A one-dimensional mixture of two Bose gases with contact repulsion

Spinless particles fill an infinite line, with ħ = 1, total density 1 and pair potentials λc δ(x − x′). We bound the ground-state energy per particle, E, at λ = 0.05, 0.2, 1 and 5.

Species | Density | Mass | c with A | c with B
A (boson) | 0.1 | 1 | 6 | 3
B (boson) | 0.9 | 1 | 3 | 3

Bounds on E and e(γ) are rounded outwards (lower ones down, upper ones up). Gaps come from the printed numbers.

A Lieb–Liniger gas of density n, inverse mass μ and coupling g has the energy density μn³e(γ)/2, with γ = g/(μn). Here e rises from γ at weak coupling to π²/3, and is enclosed from its integral equation, at the unrounded γ. The lowest state of any symmetry is bosonic, so this is a lower bound for any set of species that share μ and g. Split H into such pieces, where the μ's of those that hold a species add to at most its 1/mass, and the g's of those that hold a pair to at most its λc. The pieces' energies add to a lower bound.

λ | Piece | n | μ | g | γ | e(γ) ≥ | Energy
0.05 | AB | 1 | 1 | 0.15 | 0.150 | 0.12679 | 0.063395
So E ≥ 0.06339. Unused coupling: AA 0.15.
0.2 | AB | 1 | 1 | 0.6 | 0.600 | 0.42578 | 0.212890
So E ≥ 0.21289. Unused coupling: AA 0.6.
1 | AB | 1 | 1 | 3 | 3.00 | 1.35207 | 0.6760350
So E ≥ 0.67603. Unused coupling: AA 3.
5 | AB | 1 | 1 | 15 | 15.0 | 2.5719 | 1.285950
So E ≥ 1.28595. Unused coupling: AA 15.

From above, a group of species shares one Lieb–Liniger wavefunction, with μ averaged over its particles and g over its pairs. Groups that overlap are independent, and add the mean field λc n n′ for each two of their species.

λ | Group | n | μ | g | γ | e(γ) ≤ | Energy
0.05 | AB | 1 | 1 | 0.1515 | 0.152 | 0.12796 | 0.063980
So E ≤ 0.06398.
0.2 | AB | 1 | 1 | 0.606 | 0.606 | 0.4293 | 0.214650
So E ≤ 0.21465.
1 | AB | 1 | 1 | 3.03 | 3.03 | 1.36003 | 0.6800150
So E ≤ 0.68002.
5 | AB | 1 | 1 | 15.15 | 15.2 | 2.57771 | 1.2888550
So E ≤ 1.28886.

Method | λ = 0.05 | λ = 0.2 | λ = 1 | λ = 5
E ≥, pieces of one species (0.02 s per λ) | 0.05155 | 0.17036 | 0.52494 | 0.96058
E ≥, pieces of up to two species (0.02 s) | 0.06339 | 0.21289 | 0.67603 | 1.28595
E ≤, all independent | 0.06506 | 0.22438 | 0.79495 | 2.31063
E ≤, one group | 0.06398 | 0.21465 | 0.68002 | 1.28886
E ≤, all apart | 0.06797 | 0.22564 | 0.69983 | 1.30153
E ≤, best grouping | 0.06398 | 0.21465 | 0.68002 | 1.28886
best gap/upper bound | 0.92% | 0.82% | 0.59% | 0.23%